Zero-point energy of singlet HCCl with the exact kinetic energy

In singlet HCCl, let ρ₁ and ρ₂ be the vectors from the central C to H and Cl, in units of 1.108 and 1.697 Å, and θ the angle between them. Put uᵢ = 1/|ρᵢ|, zᵢ = 1 − uᵢ and d = cos θ + 0.214. With the commonest isotopes and the centre of mass removed, in cm⁻¹,

H = −13.62∇₁² − 0.1674∇₂² − (1.07∇₁ + 0.6984∇₂)² + V₁ + V₂ + (13.62u₁² + 0.1674u₂²)(1920d² + 490d³) + W,
V₁ = 144000z₁² − 15000z₁³ + 10000z₁⁶,
V₂ = 265000z₂² − 370000z₂³ + 20000000z₂⁶,
W = 3.6z₁z₂ − 3400z₁u₁d − 45000z₂u₁d.

The potential was fitted to B3LYP/def2-TZVPP gradients near equilibrium, except for the sixth powers, which were added to keep each Vᵢ above most of its quadratic term. The rounded numbers define H. Bound the lowest of its levels E₀ ≤ E₁ ≤ … with zero angular momentum. All claims are about this model, not about experiment.

Bounds, including any figure marked "at least", are rounded outwards (lower ones down, upper ones up), and the coefficients of inequalities in the safe direction. Gaps and percentages come from the printed bounds.

Three steps lead to a solvable operator below H. The term with the sum of gradients is the central C atom's kinetic energy, which is nonnegative and is dropped. By Sturm's theorem V₁ ≥ 135000z₁² and V₂ ≥ 218000z₂². And completing squares, 3.6z₁z₂ ≥ −0.532z₁² − 6.1z₂², −3400z₁u₁d ≥ −885z₁² − 240·13.62u₁²d² and −45000z₂u₁d ≥ −155000z₂² − 240·13.62u₁²d²; the bend on the other bond is lowered by the same 480d², to match.

At zero angular momentum ψ depends only on the lengths ρᵢ and on c = cos θ, and on ρ₁ρ₂ψ each −∇ᵢ² acts as −∂²/∂ρᵢ² + uᵢ²L², with L² = −∂_c(1 − c²)∂_c. What is left therefore separates, since both bonds see the same angular operator L² + 1440d² + 490d³. Its lowest levels λ are at least 36.17 and 108.47, as found in Legendre polynomials with the potential among high degrees replaced by its minimum.

Each bond is then a Kratzer problem k(−∂²/∂ρ² + λu²) + Dz², with levels D(1 − g/n²) for g = D/k and n = v + ½ + √(g + λ + ¼), v = 0, 1, …. For C–H, k = 13.62 and D = 135000 − 0.532 − 885 = 134114.468, so g ≈ 9846.88 and the lowest has n − √g ≈ 0.683341 and an energy of at least 1828.2. For C–Cl, k = 0.1674 and D = 218000 − 6.1 − 155000 = 62993.9, so g ≈ 376308 and the lowest has n − √g ≈ 0.529684 and an energy of at least 108.64. Adding the two bonds' energies at the same λ, for quanta (v₁, v₂, angular), gives E₀ ≥ 1936.84 from (0, 0, 0), E₁ ≥ 2141.19 from (0, 1, 0), E₂ ≥ 2344.54 from (0, 2, 0) and E₃ ≥ 2546.91 from (0, 3, 0) (300 ms).

That bound on E₀ is 501 under the best upper bound below, or 21% of E₀. In the best trial state below (uncertified), the central atom's kinetic energy accounts for 220 of it, the lowered stretching curves for 81 and the cross terms for 177; the other 23 is gained by relaxing the state.

Temple's inequality needs a bound on E₁ above E₀ ≈ 2438.0, and 2141.19 is below it. Call the separable operator H₀. The levels of H₀ + t(H − H₀) rise with t, so a lower bound at one t holds at all larger t, and for H. If at some t a level's Ritz value is under the known bound on the next, Lehmann's method bounds that level and all lower ones from below. Starting from the separable state (0, 0, 1), with 520 functions (31 s):

t | known | Ritz value of the level beneath, at this t | new bounds
0.04 | E₅ ≥ 2904.83 | 2867.3 | E₄ ≥ 2866.9
0.12 | E₄ ≥ 2866.9 | 2829.0 | E₃ ≥ 2828.7
0.26 | E₃ ≥ 2828.7 | 2794.1 | E₂ ≥ 2793.9
0.56 | E₂ ≥ 2793.9 | 2761.8 | E₁ ≥ 2761.7

Now take ρ₁^99.5 exp(−99ρ₁) ρ₂^637.1 exp(−636ρ₂) (1 − cos θ)^24(1 + cos θ)^16 times a polynomial in ρ₁, ρ₂ and cos θ. All integrals are rational multiples of its norm (4.1 s). The Ritz energy ε is an upper bound, and with E₁ ≥ 2761.7 and the variance σ², Temple's lower bound is ε − σ²/(2761.7 − ε), provided that the denominator is positive.

degree | functions | ε | σ² | Temple's bound | gap/E₀
0 | 1 | 2485 | 91590 | 2153 | 14%
2 | 10 | 2443 | 15820 | 2393 | 2.1%
4 | 35 | 2438.5 | 2396 | 2431.0 | 0.31%
6 | 84 | 2438.1 | 414.0 | 2436.8 | 0.053%
8 | 165 | 2438.04 | 87.81 | 2437.76 | 0.011%
10 | 286 | 2438.031 | 21.79 | 2437.963 | 0.0028%

So 2437.963 ≤ E₀ ≤ 2438.031 for singlet HCCl. The harmonic frequencies of this H are 2915.8, 1228.9 and 799.4, and half their sum, 2472.05, is too high by at least 34. The best state has ⟨z₁⟩ = 0.0148, ⟨z₂⟩ = 0.00301 and ⟨d⟩ = −0.0030, uncertified.

Gaps and ratios use the printed bounds unless stated. Intermediate decimals and uncertified values are each rounded from full precision, but the half sum and the gain from relaxing use the printed ones. The final lower bound is the row of degree 10.